Two-mode Rabi model: bounds on ⟨σz⟩

A doublet (σz = ±1, σ₊ = σ₋† = |↑⟩⟨↓|) couples to untruncated oscillators a and b. In units of a's quantum,
H = a†a + b†b + 2.5σz + 0.4(ab + a†b†)(σ₊ + σ₋).
Enclose ⟨σz⟩ in the lowest of the states that H connects to |0,0,↑⟩ (no quanta in a, none in b).

Bounds are rounded outwards (lower ones down, upper ones up), and pivots are rounded down. Widths come from the printed numbers.

abσ₋ annihilates |0,0,↑⟩, and a†b†σ₋ and a†b†σ₊ alternately generate |0,0,↑⟩, |1,1,↓⟩, |2,2,↑⟩, |3,3,↓⟩, |4,4,↑⟩, …. In this chain d(n) = ⟨n|H|n⟩ and β(n) = ⟨n−1|H|n⟩², counting sites from 0.
|2j,2j,↑⟩: d(2j) = 2j + 2j + 2.5 = 4j + 2.5, β(2j) = 0.16(2j)².
|2j+1,2j+1,↓⟩: d(2j+1) = (2j+1) + (2j+1) − 2.5 = 4j − 0.5, β(2j+1) = 0.16(2j+1)².
Thus d = 2.5, −0.5, 6.5, 3.5, 10.5, 7.5, 14.5, 11.5, … and β = 0, 0.16, 0.64, 1.44, 2.56, 4, 5.76, 7.84, ….

The lowest state is a trial state for H + εσz, whose lowest level therefore obeys E(ε) ≤ E(0) + ε⟨σz⟩. So E(0) is needed from above, and E(±ε) from below. The state ψ = (25, −200, 24, −7, 1) has Σψ² = 41251 and Σdψ² = 1562.5 − 20000 + 3744 + 171.5 + 10.5 = −14511.5, and the links subtract 2(5000√0.16 + 4800√0.64 + 168√1.44 + 7√2.56) ≥ 12105.6, so ⟨H⟩ ≤ (−14511.5 − 12105.6)/41251 ≤ −0.6452. Its own value of σz, (625 − 40000 + 576 − 49 + 1)/41251 ≈ −0.942, is no bound.

For ε = 0.05, d(2j) = 4j + 2.55 and d(2j+1) = 4j − 0.55. For any weight q > 0, a link can lower the energy by at most qψ(n)² + (β/q)ψ(n−1)², by a completed square. So H ≥ diag R, with R(n) = d(n) − q(n) − β(n+1)/q(n+1) and q(0) = 0. The weights q(2j) = 2j and q(2j+1) = 2j+1 give
R(2j) = 4j + 2.55 − 2j − 0.16(2j+1) = 1.68j + 2.39,
R(2j+1) = 4j − 0.55 − (2j+1) − 0.16(2j+2) = 1.68j − 1.87.
Beyond site 4, R(n) ≥ R(5) = 1.49 ≥ x = −0.6926, so there the pivots of H − x, eliminated inwards by p(n) = d(n) − x − β(n+1)/p(n+1), are at least q(n). From q(5) = 5, rounding down:
p(4): 11.2426 − 4/5 → 10.4426
p(3): 4.1426 − 2.56/10.4426 → 3.8974
p(2): 7.2426 − 1.44/3.8974 → 6.8731
p(1): 0.1426 − 0.64/6.8731 → 0.0494
p(0): 3.2426 − 0.16/0.0494 → 0.0037
All are positive, so E(0.05) ≥ −0.6926.

For ε = −0.05, d(2j) = 4j + 2.45 and d(2j+1) = 4j − 0.45. The same q gives R(2j) = 1.68j + 2.29 and R(2j+1) = 1.68j − 1.77. Beyond site 4, R(n) ≥ R(5) = 1.59 ≥ x = −0.5984, and from q(5) = 5:
p(4): 11.0484 − 4/5 → 10.2484
p(3): 4.1484 − 2.56/10.2484 → 3.8986
p(2): 7.0484 − 1.44/3.8986 → 6.679
p(1): 0.1484 − 0.64/6.679 → 0.0525
p(0): 3.0484 − 0.16/0.0525 → 0.0007
So E(−0.05) ≥ −0.5984.

Hence ⟨σz⟩ ≥ (−0.6926 + 0.6452)/0.05 = −0.948 and ⟨σz⟩ ≤ (−0.6452 + 0.5984)/0.05 = −0.936. With more digits in the energies:
last site kept | ε | lower | upper | width/range of σz
2 | ±0.1 | −1.01 | −0.87 | 0.070
2 | ±0.01 | −1.57 | −0.31 | 0.63
2 | ±0.001 | −7.3 | 5.4 | 6.4
4 | ±0.1 | −0.9443 | −0.9385 | 0.0029
4 | ±0.01 | −0.9441 | −0.9390 | 0.0026
4 | ±0.001 | −0.965 | −0.918 | 0.024
8 | ±0.1 | −0.9441 | −0.9387 | 0.0027
8 | ±0.01 | −0.94183 | −0.94129 | 2.7e-4
8 | ±0.001 | −0.941586 | −0.941532 | 2.7e-5

The curvature −E″(0) ≈ 0.053 adds about 0.053|ε| to the width at small ε, while errors in the energies are divided by |ε|. From the row with last site 8 and ε = ±0.001, −0.941586 ≤ ⟨σz⟩ ≤ −0.941532.